The first gap of the optical superlattice 4 cos 2x + 6 cos 4x − 6 cos 6x

An atom on the infinite line has H = −d²/dx² + V with V = 4 cos 2x + 6 cos 4x − 6 cos 6x, of period π, in recoil units. Bound the gap between bands 1 and 2.

Bounds are rounded outwards (lower ones down, upper ones up). Percentages, and bounds on the gap for this V, come from the printed numbers.

V is even, so by Floquet theory gap n lies between the levels aₙ and bₙ that grow out of cos nx and sin nx. Here they are a₁ and b₁, of antiperiod π. Subdividing the period proves V ≥ v = −11.4, against −16 from the amplitudes alone.

a₁ is the lowest level among cos x, cos 3x, cos 5x, …, where
V cos x = 2 cos x + 5 cos 3x − 3 cos 7x
V cos 3x = 5 cos x − 3 cos 3x + 2 cos 5x + 3 cos 7x − 3 cos 9x
V cos 5x = 2 cos 3x + 2 cos 7x + 3 cos 9x − 3 cos 11x
V cos 7x = −3 cos x + 3 cos 3x + 2 cos 5x + 2 cos 9x + 3 cos 11x − 3 cos 13x
Twice the mean of f(H − E)g, for f and g up to cos 7x, is the matrix

  [3 − E, 5, 0, −3]
  [5, 6 − E, 2, 3]
  [0, 2, 25 − E, 2]
  [−3, 3, 2, 49 − E]

At E = −1.113 its pivots in Gaussian elimination (exact in sign) are 4.11, 1.03, 22.2 and −0.0648. As one is negative, min–max gives a₁ < −1.113. On the omitted waves H − E ≥ q² + v − E, where q ≥ 9 is the wave number. So the Schur complement is at least the matrix minus Σ uuᵀ/(q² + v − E), with u each wave's column of couplings. For the lower bound take E = −1.177:

omitted | u | denominator
cos 9x | (0, −3, 3, 2) | 81 − 11.4 + 1.177 = 70.777
cos 11x | (0, 0, −3, 3) | 121 − 11.4 + 1.177 = 110.777
cos 13x | (0, 0, 0, −3) | 169 − 11.4 + 1.177 = 158.777

The entries that change are
(2, 2): 7.177 − 9/70.777 ≈ 7.04984
(2, 3): 2 + 9/70.777 ≈ 2.12716
(2, 4): 3 + 6/70.777 ≈ 3.08477
(3, 3): 26.177 − 9/70.777 − 9/110.777 ≈ 25.96860
(3, 4): 2 − 6/70.777 + 9/110.777 ≈ 1.99647
(4, 4): 50.177 − 4/70.777 − 9/110.777 − 9/158.777 ≈ 49.98256

The pivots become 4.18, 1.06, 21.7 and 0.0459. As none is negative, a₁ ≥ −1.177.

b₁ is the lowest level among sin x, sin 3x, sin 5x, …, where
V sin x = −2 sin x − sin 3x + 6 sin 5x − 3 sin 7x
V sin 3x = −sin x + 3 sin 3x + 2 sin 5x + 3 sin 7x − 3 sin 9x
V sin 5x = 6 sin x + 2 sin 3x + 2 sin 7x + 3 sin 9x − 3 sin 11x
V sin 7x = −3 sin x + 3 sin 3x + 2 sin 5x + 2 sin 9x + 3 sin 11x − 3 sin 13x
Up to sin 7x the matrix is

  [−1 − E, −1, 6, −3]
  [−1, 12 − E, 2, 3]
  [6, 2, 25 − E, 2]
  [−3, 3, 2, 49 − E]

At E = −2.639 its pivots are 1.64, 14.0, 3.39 and −0.115. As one is negative, b₁ < −2.639. For the lower bound take E = −2.655:

omitted | u | denominator
sin 9x | (0, −3, 3, 2) | 81 − 11.4 + 2.655 = 72.255
sin 11x | (0, 0, −3, 3) | 121 − 11.4 + 2.655 = 112.255
sin 13x | (0, 0, 0, −3) | 169 − 11.4 + 2.655 = 160.255

The entries that change are
(2, 2): 14.655 − 9/72.255 ≈ 14.53044
(2, 3): 2 + 9/72.255 ≈ 2.12456
(2, 4): 3 + 6/72.255 ≈ 3.08304
(3, 3): 27.655 − 9/72.255 − 9/112.255 ≈ 27.45027
(3, 4): 2 − 6/72.255 + 9/112.255 ≈ 1.99714
(4, 4): 51.655 − 4/72.255 − 9/112.255 − 9/160.255 ≈ 51.46331

The pivots become 1.66, 13.9, 3.32 and 0.0324. As none is negative, b₁ ≥ −2.655.

So 1.462 ≤ a₁ − b₁ ≤ 1.542. With other numbers of waves in each sector:

waves | b₁ | a₁ | uncertainty/gap | time
1 | [−4.0, −0.9] | [−5.5, 3.1] | 788% | 3 ms
2 | [−3.5, −1.0] | [−1.32, −0.72] | 209% | 2 ms
3 | [−2.71, −2.45] | [−1.27, −0.77] | 51% | 3 ms
4 | [−2.655, −2.639] | [−1.177, −1.113] | 5.4% | 2 ms
5 | [−2.6539, −2.6470] | [−1.16811, −1.16736] | 0.52% | 2 ms
6 | [−2.65332, −2.65313] | [−1.16811, −1.16740] | 0.061% | 2 ms
7 | [−2.653302, −2.653288] | [−1.168060, −1.168029] | 0.0030% | 2 ms
8 | [−2.6533009, −2.6532986] | [−1.16805831, −1.16805799] | 0.00018% | 2 ms

The gap therefore lies in [1.48524029, 1.48524291].

A band's Wannier function is centred on x = 0 if its two edges have the same parity, and on π/2 otherwise (Kohn, Zak). Certified with up to 24 waves, and rounded outwards:

band | bottom | top | centre
1 | a₀ ≥ −2.80 | b₁ ≤ −2.65 | π/2
2 | a₁ ≥ −1.17 | b₂ ≤ −0.89 | π/2
3 | a₂ ≥ 7.74 | a₃ ≤ 9.45 | 0

Changing one amplitude:

amplitude of cos 6x | a₁ − b₁
6 | [1.16, 1.17]
0 | [1.49, 1.50]
−3 | [1.53, 1.54]
−6 | [1.48, 1.49]
−12 | [1.24, 1.25]
−18 | [0.960, 0.961]